The valence s population of O in HSO from energy bounds alone

HSO lies in the yz plane, with z pointing from S to O and H on the +y side. It has S–H = 1.39 Å, S–O = 1.53 Å and ∠HSO = 104°. Ĥ is the Coulomb Hamiltonian of 13 electrons (12 more are frozen) in 9 orbitals: 6a′² 7a′² 8a′² 9a′² 2a″² 10a′² 3a″¹ of Hartree–Fock (ROHF) in cc-pVDZ, and the 2 virtual combinations closest to the STO-3G space. Its rounded integrals define a finite-basis problem, not the continuum one. Energies are in mEh, with totals counted from E(ROHF) = −472.908 Eh. The spin-averaged Fock levels are 6a′ −1386 (74% on O), 7a′ −923 (60% on S), 8a′ −656 (52% on O), 9a′ −594 (67% on O), 2a″ −506 (78% on S), 10a′ −457 (41% on O), 3a″ −193 (78% on O), 11a′ 361 (52% on S) and 12a′ 419 (61% on S). Percentages are uncertified weights of orbitals on atoms and, below, of vectors in excitations i → a of the ROHF determinant (only the largest are listed).

ψ is the lowest of 910 ²A″ states (in Cs), and A is the valence s population of O, the number of electrons in that atomic orbital. Operators are projected on these states. Atomic orbitals are the valence STO-3G functions, projected on the active orbitals and Löwdin-orthogonalized. Enclose ⟨A⟩ in ψ from the concavity of the lowest energy of Ĥ + λA, using a sharp floor under the second level and these trial states, found anew at each λ in fixed orbitals: Ritz vectors in the Hartree–Fock determinant's Krylov spaces. Bounds are rounded outwards. Widths are taken from the printed bounds; other table entries, intermediate steps and diagnostics use unrounded values.

As exceptions, the worked example's bounds on ⟨A⟩, its δ, each λ* and ratios quoted in the text come from the printed numbers. The Ritz bound U is rounded up, and Temple's L down.

Shell by shell, ROHF gives 2×0.7024 (6a′) + 2×0.1674 (7a′) + 2×0.0366 (8a′) + 2×0.0255 (9a′) + 2×0.0003 (10a′) ≈ 1.86. A's spectrum lies between A₋ = 0 and A₊ = 2. With ψ as a trial state, the lowest ²A″ level of Ĥ + λ(A − 1.86) obeys E₀(λ) ≤ E₀(0) + λ(⟨A⟩ − 1.86). So ⟨A⟩ is enclosed by a Ritz bound U ≥ E₀(0) and Temple's L = E − σ²/(β − E) ≤ E₀(±λ), where E and σ are a trial state's mean energy and spread. β is the second level (at λ = 0, 84% 2a″ → 3a″) rounded down, and is proved by an untimed Cholesky factorization after lifting the lowest state. λ is in mEh.

Krylov 6 (6 functions) has U = −62.90. At λ = 200, L = −66.068 − 32.528²/(141 + 66.068) ≈ −71.18, so ⟨A⟩ ≥ 1.86 + (−71.18 + 62.90)/200 ≈ 1.81. At λ = −200, L = −68.194 − 38.319²/(132 + 68.194) ≈ −75.53, so ⟨A⟩ ≤ 1.86 + (−62.90 + 75.53)/200 ≈ 1.93.
λ | E | σ | β | L | ⟨A⟩
−1000 | −129.39 | 49.7 | 63 | −142.24 | ≤ 1.94
−500 | −85.81 | 43.4 | 111 | −95.38 | ≤ 1.93
−200 | −68.19 | 38.3 | 132 | −75.53 | ≤ 1.93
−100 | −64.72 | 36.7 | 137 | −71.38 | ≤ 1.95
−50 | −63.58 | 35.9 | 139 | −69.95 | ≤ 2.01
0 | −62.91 | 35.3 | 140 | −69.04 | –
50 | −62.75 | 34.7 | 142 | −68.62 | ≥ 1.74
100 | −63.17 | 34.1 | 142 | −68.83 | ≥ 1.80
200 | −66.07 | 32.5 | 141 | −71.18 | ≥ 1.81
500 | −99.89 | 29.0 | 115 | −103.80 | ≥ 1.77
1000 | −343.59 | 82.0 | −143 | −377.15 | ≥ 1.54

Summed over excited states, the uncertified curvature −E₀″(0) is χ = 2×0.0817²/716 (25% 8a′ → 12a′) + 2×0.0731²/750 (29% 9a′ 2a″ → 3a″ 11a′) + 2×0.0659²/767 (12% 7a′ → 11a′) + 2×0.0809²/1313 (15% 6a′ → 12a′) + … ≈ 0.000208. If the uncertainty δ = U − L(0) = 6.14 and χ stayed constant, ±λ would give a width of 2δ/λ + χλ, which is least, 0.10, at λ* = √(12.28/0.000208) ≈ 240. Of the actual 0.12, rounding aside, about 46% comes from the errors of L, 41% from curvature and the rest from the error of U. Upper bounds E cannot replace L: doing so at λ = ±10 would claim [1.86745, 1.86951], and miss the true 1.87003.

For each trial space, trying round λ in a range set by λ*, the excitation gap and A's spread, and with the width in units of 0.00548, the distance from ROHF's 1.86455 to the uncertified true 1.87003:
trial | dimension | ms each | δ | λ* | best λ tried | lower | upper | width
ROHF | 1 | <0.1 | 640 | 2500 | ±500 | A₋ | A₊ | 360
Krylov 2 | 2 | 1 | 74 | 840 | 500, −1000 | 1.55 | A₊ | 82
Krylov 4 | 4 | 2 | 12 | 340 | 200, −500 | 1.79 | 1.95 | 29
Krylov 6 | 6 | 3 | 6.1 | 240 | ±200 | 1.81 | 1.93 | 22
Krylov 8 | 8 | 5 | 1.8 | 130 | 100, −200 | 1.843 | 1.902 | 11
Krylov 12 | 12 | 7 | 0.073 | 26 | ±20 | 1.864 | 1.876 | 2.2
Krylov 16 | 16 | 8 | 0.00076 | 2.7 | ±2 | 1.8694 | 1.8707 | 0.24

From Krylov 6 to Krylov 16, δ shrinks 8000-fold and the width 92-fold. The ROHF value, 1.86455, is first excluded by Krylov 16, and that proves that correlation in this space raises ⟨A⟩ by 0.0048 to 0.0062. Of the uncertified shift, 0.00548, changes of occupation (chiefly 2a″ −0.040, 10a′ −0.024, 3a″ +0.039, 11a′ +0.039 and 12a′ +0.042) supply −0.00357. The other 0.00905 is off-diagonal, A_pq times the density matrix, with its largest terms from 6a′–12a′ (2×0.214×(−0.0140) ≈ −0.0060), 7a′–12a′ (2×0.104×0.0162 ≈ 0.0034) and 9a′–12a′ (2×0.0408×0.0400 ≈ 0.0033).

Varying ∠HSO, with new orbitals but λ kept near its best value above, Krylov 16 gives:
∠HSO | ROHF value | β − U | δ | λ | lower | upper
90° | 1.8663 | 209 | 0.00084 | ±2 | 1.8711 | 1.8724
104° | 1.8645 | 204 | 0.00076 | ±2 | 1.8694 | 1.8707
120° | 1.8655 | 199 | 0.0019 | ±5 | 1.8702 | 1.8721
140° | 1.8698 | 191 | 0.0056 | ±10 | 1.8737 | 1.8769
160° | 1.8772 | 142 | 0.019 | ±10 | 1.8780 | 1.8837